The saturation field of the spin-(½, 1, 1) Heisenberg chain with pendant triangles

Each cell n ∈ ℤ has spins aₙ, bₙ and cₙ of lengths ½, 1 and 1 (ħ = 1), and

H = H₀ − h Sᶻ_total, with H₀ = Σₙ [−aₙ·aₙ₊₁ + 0.5 (aₙ·bₙ + aₙ·cₙ) + 0.75 bₙ·cₙ].

Bracket h_sat, the least h at which the polarized state is a ground state.

Upper bounds are rounded up, after adding a tiny safety margin.

The polarized state has ⟨H₀⟩ = −1/4 + 2 × 0.5 × 1/2 + 0.75 × 1 = 1 per cell. A magnon (one spin lowered by a step) of momentum k costs an eigenvalue of h + T, where the Hermitian matrix T has

T_aa = −cos k, T_bb = −1, T_cc = −1, T_ab = 0.25√2, T_ac = 0.25√2, T_bc = 0.75.

With u = cos k, det(h + T) = (h − 1.75)(h² − uh − 0.25h + 0.25u − 0.25). The largest root in h is the same at every k (a flat band). Below it a magnon lowers the energy, so h_sat ≥ h₁ = 1.75.

For each spin let ν = s − Sᶻ and β = S⁺/√(2s). Then, summing the quadratic form over sites, H = const + β†(h + T)β + V, with

V = Σₙ [−ν(aₙ)ν(aₙ₊₁) + 0.5 [ν(aₙ)ν(bₙ) + ν(aₙ)ν(cₙ)] + 0.75 ν(bₙ)ν(cₙ) + (h − 1) ν(bₙ)(ν(bₙ) − 1)/2 + (h − 1) ν(cₙ)(ν(cₙ) − 1)/2].

Magnons attract through ν(aₙ)ν(aₙ₊₁), so h₁ might not suffice.

From above, H is the sum of the translates of

K = −a₁·a₂ + (1/2) (a₁·b₁ + a₁·c₁) + (3/4) b₁·c₁ − h[(1/2) (aᶻ₁ + aᶻ₂) + bᶻ₁ + cᶻ₁],

whose polarized state lies below all its states with 1, 2, 3 and 4 magnons beyond h ≈ 1.75000, 1.443, 1.175 and 0.917 respectively (no larger number needs more than the highest of these), so h_sat ≤ 1.75001.

So 1.75 ≤ h_sat ≤ 1.75001, which is within 0.00001 of h₁.

With coupling g on bₙ·cₙ, the cluster a₁…c₂ confirms each h₁ as h_sat to 0.00001:

g | h₁ | reached at
0.375 | 1.25 | k = 0
1.125 | 2.5 | every k
1.5 | 3.25 | every k
2.25 | 4.75 | every k
3 | 6.25 | every k